The fourth electron miniband of a CdTe/CdMgTe superlattice with eight layers in 24.3 nm

At zero in-plane momentum, an electron's envelope u(z) has H = −(d/dz) p (d/dz) + V, with p = (38.1/m) meV nm² for a relative mass m. These model layers repeat without end:

layer | material | d (nm) | V (meV) | m
1 | Cd0.7Mg0.3Te | 0.8 | 360 | 0.12
2 | CdTe | 5 | 0 | 0.1
3 | Cd0.7Mg0.3Te | 2 | 360 | 0.12
4 | CdTe | 6 | 0 | 0.1
5 | Cd0.9Mg0.1Te | 2.5 | 120 | 0.11
6 | Cd0.7Mg0.3Te | 1.5 | 360 | 0.12
7 | CdTe | 5 | 0 | 0.1
8 | Cd0.9Mg0.1Te | 1.5 | 120 | 0.11

Enclose miniband 4 for all Bloch vectors, in meV.

All bounds are rounded outwards (lower ones down, upper ones up). Widths, gaps and percentages come from the printed bounds.

A free (Neumann) cut lets u jump, so it can only lower the levels. A hard (Dirichlet) one forces u = 0, and can only raise them. Neither leaves any dependence on the Bloch vector. Cutting all eight interfaces leaves boxes with levels V + p(jπ/d)², from j = 0 if free and j = 1 if hard. Here p ≈ 317.5, 381.0, 317.5, 381.0, 346.4, 317.5, 381.0, 346.4 and pπ²/d² ≈ 4896, 150.4, 783.4, 104.5, 547.0, 1393, 150.4, 1519. Rounded outwards, the free levels start 0, 0, 0, 104, 120 and the hard ones 105, 151, 151, 418, 602.

Cutting through the middles of layers 1, 3 and 6 leaves three wells.

between layers | lowest free levels ≥ | lowest hard levels ≤
1 and 3 | 48.0, 214.7 | 93.6, 374.7
3 and 6 | 42.5, 153.8, 277.7 | 49.3, 185.8, 370.0
6 and 1 | 48.7, 182.4 | 71.0, 278.8

Sorted, these put miniband 4 in [153.8, 185.8] and miniband 5 above 182.4, which doesn't separate them.

Each level is certified by a count. A layer's solution with end values u and w gives ⟨H − E⟩ = a(u² + w²) − 2buw, where q = √(|E − V|/p), a = pq cot qd and b = pq/sin qd (hyperbolic if E < V). Adding these forms gives an exact Schur complement, a cyclic matrix in which neighbouring interfaces couple by −b (the last by +b if u is antiperiodic). So the levels below E number Σ ⌊qd/π⌋, over layers with E > V, plus that matrix's negative pivots (Wittrick–Williams).

By Floquet theory the bottom of miniband 4 is the fourth antiperiodic level. At E = 164.5, with p and q unrounded in the later columns:

layer | E − V | q | qd | a | b
1 | −195.5 | 0.7847 | 0.628 | 447.69 | 371.96
2 | 164.5 | 0.6571 | 3.285 | 1728.64 | −1746.67
3 | −195.5 | 0.7847 | 1.569 | 271.71 | 108.43
4 | 164.5 | 0.6571 | 3.943 | 242.70 | −348.68
5 | 44.5 | 0.3584 | 0.896 | 99.31 | 158.98
6 | −195.5 | 0.7847 | 1.177 | 301.43 | 169.68
7 | 164.5 | 0.6571 | 3.285 | 1728.64 | −1746.67
8 | 44.5 | 0.3584 | 0.538 | 208.22 | 242.42

From the interface before layer 1, the diagonal is 655.91, 2176.33, 2000.35, 514.41, 342.01, 400.74, 2030.07, 1936.86 and the corner entry 242.42. These rounded entries have pivots 656, 1965, 448, 488, 93.0, 129, 1807, 5.7, of the same signs as the exact ones, so the count is 3 + 0 = 3 and the bottom is above 164.5.

The top of miniband 4 is the fourth periodic level. At E = 168.3:

layer | E − V | q | qd | a | b
1 | −191.7 | 0.7770 | 0.622 | 446.72 | 372.42
2 | 168.3 | 0.6646 | 3.323 | 1379.40 | −1402.45
3 | −191.7 | 0.7770 | 1.554 | 269.79 | 109.18
4 | 168.3 | 0.6646 | 3.988 | 224.17 | −338.19
5 | 48.3 | 0.3734 | 0.934 | 95.74 | 160.92
6 | −191.7 | 0.7770 | 1.166 | 299.82 | 170.38
7 | 168.3 | 0.6646 | 3.323 | 1379.40 | −1402.45
8 | 48.3 | 0.3734 | 0.560 | 206.24 | 243.44

From the interface before layer 1, the diagonal is 652.96, 1826.12, 1649.19, 493.96, 319.91, 395.56, 1679.22, 1585.64 and the corner entry −243.44. These rounded entries have pivots 653, 1614, 430, 466, 74.6, 48.5, 1081, −16.4, of the same signs as the exact ones, so the count is 3 + 1 = 4 and the top is below 168.3.

Bisecting on the same count gives the levels for each choice of cut:

cut at | bottom ≥ | top ≤ | excess over the last row's width | time
every interface | 104 | 418 | 8526% | –
every barrier | 153.8 | 185.8 | 779% | 0.7 s
middle of layer 1 only | 164.57 | 168.33 | 3.3% | 0.1 s on average
middle of layer 2 only | 75 | 200 | 3334% | –
middle of layer 3 only | 158.3 | 176.2 | 392% | –
middle of layer 4 only | 75 | 199 | 3307% | –
middle of layer 5 only | 151.5 | 202.8 | 1309% | –
middle of layer 6 only | 161.4 | 173.4 | 230% | –
middle of layer 7 only | 74 | 185 | 2949% | –
middle of layer 8 only | 164.06 | 168.54 | 23% | –
no cut | 164.59 | 168.23 | – | 92 ms

The free cut in layer 3 loses about 6.3 at the bottom. Adding γu² just after it and subtracting γu² just before it changes nothing in the uncut crystal, but makes the bound 162.59 at γ = 88, 164.59 at γ = 180 and 106.84 at γ = 350 meV nm. These γ are chosen from the uncut crystal's edge state, as about half, once and twice its p(du/dz)/u ≈ 176 there.

With no cut, the bottom is also at most 164.60 and the top at least 168.22, so the width lies in [3.62, 3.64]. Miniband 3 ends in [74.17, 74.18], so the gap below lies in [90.41, 90.43]. Miniband 5 starts in [206.67, 206.68], so the gap above lies in [38.44, 38.46].